Three qubits on a triangle with antisymmetric exchange, and one mode with longitudinal coupling

With Pauli matrices X, Y, Z and an untruncated oscillator a, in units of a's quantum,
H = 0.25(Z₁ + Z₂ + Z₃) − 0.5(X₁Z₂ − Z₁X₂ − X₁Z₃ + Z₁X₃ + X₂Z₃ − Z₂X₃) + a†a + 0.8(Z₁ − Z₃)(a + a†).
Bound the ground energy E from below, by sums of squares and by constraints on the ground state's moments.

Bounds are rounded outwards (lower ones down, upper ones up). Gaps and percentages come from the printed numbers, unless stated otherwise.

H is real. A Ritz state with up to 16 quanta gives E ≤ −3.763291, which is S ≈ 2.01 below the uncoupled level at −1.750. Dropping the square A†A with A = 0.8(Z₁ − Z₃) + a leaves −1.28 + 0.25(Z₁ + Z₂ + Z₃) − 0.5(X₁Z₂ − Z₁X₂ − X₁Z₃ + Z₁X₃ + X₂Z₃ − Z₂X₃) + 1.28Z₁Z₃, so E ≥ −3.9139, a gap of 0.075 S.

Any other squares A†A may be dropped too, if what remains acts on the qubits alone. Letting A combine a, a† and qubit operators of the same symmetry gives −3.7793, closing 89% of that gap. Further terms in A, the best pair first, with the runners-up in brackets:
Z₁Z₃a and Z₁Z₃a†: −3.7667, 98% closed (in their place, the pair with Z₁X₂a would reach about −3.7704 and that with X₂Z₃a −3.7704).
Z₂a and Z₂a†: −3.7657, 98% closed (in their place, the pair with Z₁Z₂Z₃a would reach about −3.7657 and that with Z₁a −3.7657).
iZ₁Y₂a and iZ₁Y₂a†: −3.7644, 99% closed (in their place, the pair with iY₂Z₃a would reach about −3.7644 and that with Z₁Z₂Z₃a −3.7645).

Pruned and rounded, such a certificate is H = R + Σ Qᵢⱼvᵢ†vⱼ, with Q positive semidefinite and given by its lower triangle:
v = (Z₁, Z₃, iY₁Z₂, iY₁Z₃, iZ₁Y₃, iZ₂Y₃, a, a†, Z₁Z₃a, Z₁Z₃a†),
Q = [0.644; −0.643, 0.644; −0.108, 0.108, 0.019; 0.108, −0.108, −0.018, 0.019; 0.108, −0.108, −0.018, 0.018, 0.019; −0.108, 0.108, 0.018, −0.018, −0.018, 0.019; 0.4, −0.4, −0.067, 0.067, 0.067, −0.067, 0.25; 0.4, −0.4, −0.067, 0.067, 0.067, −0.067, 0.249, 0.25; −0.4, 0.4, 0.067, −0.067, −0.067, 0.067, −0.249, −0.249, 0.25; 0.4, −0.4, −0.067, 0.067, 0.067, −0.067, 0.249, 0.249, −0.249, 0.25].
Expanding reproduces H's terms with oscillators, for example:
Z₁a: 0.4 + 0.4 + 0.4 − 0.4 = 0.8
Z₃a: −0.4 + 0.4 − 0.4 − 0.4 = −0.8
a†a: 0.25 + 0.25 + 0.25 + 0.25 = 1
X₁a: −0.067 + 0.067 = 0
X₃a: −0.067 + 0.067 = 0
iY₁Z₂a: 0.067 − 0.067 = 0
iY₁Z₃a: −0.067 + 0.067 = 0
iZ₁Y₃a: −0.067 + 0.067 = 0
iZ₂Y₃a: 0.067 − 0.067 = 0
X₁Z₂Z₃a: 0.067 − 0.067 = 0
What remains is R = −1.864 + 0.25(Z₁ + Z₂ + Z₃) − 0.284(X₁Z₂ − X₁Z₃ + Z₁X₃ − Z₂X₃) + 0.5(Z₁X₂ − X₂Z₃) + 0.036(Z₁Z₂ − X₁X₃ − Y₁Y₃ + Z₂Z₃) + 0.788Z₁Z₃, whose lowest eigenvalue gives E ≥ −3.804. This short version closes 73% of the first gap.

Allowing every A that is linear in the oscillator is the same as minimizing ⟨H⟩ over moments of degree 2 with all ⟨A†A⟩ ≥ 0, and gives −3.76360. An eigenstate also has ⟨[H, O]⟩ = 0, which that optimum violates. Of the most violated cases, these four gain most, with shares from unrounded bounds:
[H, Z₂a²] = −1.6(Z₁Z₂a − Z₂Z₃a) − 2Z₂a² − i(Z₁Y₂a² − Y₂Z₃a²) has the mean −0.030. Imposed alone, it closes 12% of what is left.
[H, Z₁Z₂Z₃a²] = 1.6(Z₁Z₂a − Z₂Z₃a) − i(Y₁Z₂a² − Z₁Y₂a² − Y₁Z₃a² + Z₁Y₃a² + Y₂Z₃a² − Z₂Y₃a²) − 2Z₁Z₂Z₃a² has the mean 0.015. Imposed alone, it closes 2.5% of what is left.
[H, iY₂Z₃a²] = 1.6iY₂a − 1.6iZ₁Y₂Z₃a + Z₂a² + 0.5X₂Z₃a² − 2iY₂Z₃a² − X₁X₂Z₃a² − Z₁Y₂Y₃a² − Z₁Z₂Z₃a² has the mean 0.025. Imposed alone, it closes 2.4% of what is left.
[H, iZ₁Y₂a²] = −1.6iY₂a + 1.6iZ₁Y₂Z₃a − Z₂a² + 0.5Z₁X₂a² − 2iZ₁Y₂a² + Y₁Y₂Z₃a² + Z₁X₂X₃a² + Z₁Z₂Z₃a² has the mean −0.025. Imposed alone, it closes 2.4% of what is left.
A ground state has ⟨O†[H, O]⟩ ≥ 0 as well, since O cannot lower its energy. One case limits the fourth moment:
O = a²: ⟨1.6(Z₁a†²a − Z₃a†²a) + 2a†²a²⟩ ≤ 0.

In the table O runs over the products whose commutator fits the degree, and ⟨Oᵢ†[H, Oⱼ]⟩ is a positive matrix. A row keeps the bound from a subset of its constraints if that came out higher.
constraints | moments | lower bound | gap/S | time
degree 2: squares | 199 | −3.76360 | 1.5e-4 | 30 ms
and [H, O] | 199 | −3.763369 | 3.9e-5 | 50 ms
and O†[H, O] | 199 | −3.763369* | 3.9e-5 | 0.5 s
degree 4: squares alone | 491 | −3.76360 | 1.5e-4 | 0.4 s
and O†[H, O] for O = a² | 491 | −3.76350 | 1.0e-4 | 0.3 s
and [H, O] | 491 | −3.763316 | 1.2e-5 | 0.5 s
and O†[H, O] | 491 | −3.763316* | 1.2e-5 | 10 s
*Proved, but the solver was too inaccurate to tell whether these constraints give more.
Squares of degree 4 alone gain nothing, as their quartic terms cannot cancel. The solver's residuals are bounded with the ground state's ‖aᵏψ‖ ≤ 1.6ᵏ, which follows from taking those powers for O. Maximizing ⟨H⟩ under the last row's constraints gives E ≤ −3.76257 with no trial state.

With ⟨H⟩ held below the Ritz bound, the sixth row encloses these moments of the equal mixture of ground states:
moment | first row's optimum (uncertified) | proved
⟨Z₁⟩ | 0.008 | [−0.30, 0.31]
⟨Z₂⟩ | −0.243 | [−0.2389, −0.2378]
⟨Z₃⟩ | 0.008 | [−0.30, 0.31]
⟨X₁Z₂⟩ | 0.173 | [0.16, 0.19]
⟨Z₁X₂⟩ | −0.939 | [−0.9397, −0.9394]
⟨X₁Z₃⟩ | −0.173 | [−0.19, −0.16]
⟨Z₁X₃⟩ | 0.173 | [0.16, 0.19]
⟨X₂Z₃⟩ | 0.939 | [0.9394, 0.9397]
⟨Z₂X₃⟩ | −0.173 | [−0.19, −0.16]